Barta's bound for the Heisenberg model on a 7-site fragment of the body-centred cubic lattice

For 7 spins 1/2, H = Σ Sᵢ·Sⱼ over 10 bonds: 1–2, 1–3, 1–4, 2–5, 2–6, 3–5, 3–6, 4–6, 5–7, 6–7. Bound the lowest energy E with total Sᶻ = 1/2, and the step from E to the lowest energy with Sᶻ = 3/2.

Bounds are rounded outwards (lower ones down, upper ones up) unless marked “about”. Errors and the step's range come from the printed bounds.

Rotating the sublattice {1,5,6} by π about z (Marshall) makes every exchange element −1/2, so E ≥ min Hψ/ψ for any ψ > 0 on the 35 configurations with 3 spins down. By Lieb–Mattis the ground state has spin (4 − 3)/2 = 1/2, so E is its energy. If a counts antiparallel bonds, ψ = 1 has Hψ/ψ = 2.5 − a. As a is at most 10 and averages 10×2×3×4/(7×6) = 40/7, −7.5 ≤ E ≤ −3.214.

Take ψ = tᵃ with t = 1.31. Exchanging an antiparallel bond's spins adds −½t^(the change in a) to the diagonal energy. The worst configuration at each a:
a | configurations | down spins of the worst | Hψ/ψ
10 | 1 | {1,5,6} | −2.5 − ½(2t⁻³ + 6t⁻⁴ + 2t⁻⁵) ≥ −4.223
8 | 2 | {2,3,4} | −1.5 − ½(3t⁻² + 3t⁻³ + 2t⁻⁴) ≥ −3.381
7 | 4 | {4,5,6} | −1 − ½(t³ + 2t⁻¹ + 3t⁻² + t⁻³) ≥ −3.984
6 | 11 | {2,3,6} | −0.5 − ½(2t² + 4) ≥ −4.217
5 | 12 | {1,2,5} | −½(t⁵ + 2t + 2) ≥ −4.239
4 | 5 | {4,6,7} | 0.5 − ½(4t³) ≥ −3.997
So E ≥ −4.239. Raising t worsens the row a = 5, and lowering it a = 10. Numerically, those values of a hold 12% and 38% of the true state's weight.

For comparison, H is the sum of the stars of 3 and 4 bonds around {1,5,6}, with the minima −(3 + 2)/4 and −(4 + 2)/4, so E ≥ −2×1.25 − 1.5 = −4.

The eigenvector certifies −3.91516 ≤ E ≤ −3.91515. Barta's and Rayleigh's bounds, each optimized, with parameters counted after symmetry and errors relative to that upper end:
  tᵃ (1 parameter): −4.229 (8.0%) and −3.815 (2.6%)
  a factor per bond and site (7 parameters): −4.000 (2.2%) and −3.903 (0.31%)
  + pairs at distance 2 (9 parameters): −3.997 (2.1%) and −3.9056 (0.24%)
  + all pairs (9 parameters): −3.997 (2.1%) and −3.9056 (0.24%)
Rayleigh's best t is about 1.349, and at its unrounded value Barta's bound is about −4.6.

With 2 spins down, such functions give [−2.65761, −2.6576]. So by them alone the step lies between −2.65761 + 3.9056 = 1.24799 and −2.6576 + 3.997 = 1.3394. That sector's eigenvector certifies [−2.65761, −2.65760], and the two eigenvectors narrow the difference to [1.25754, 1.25756].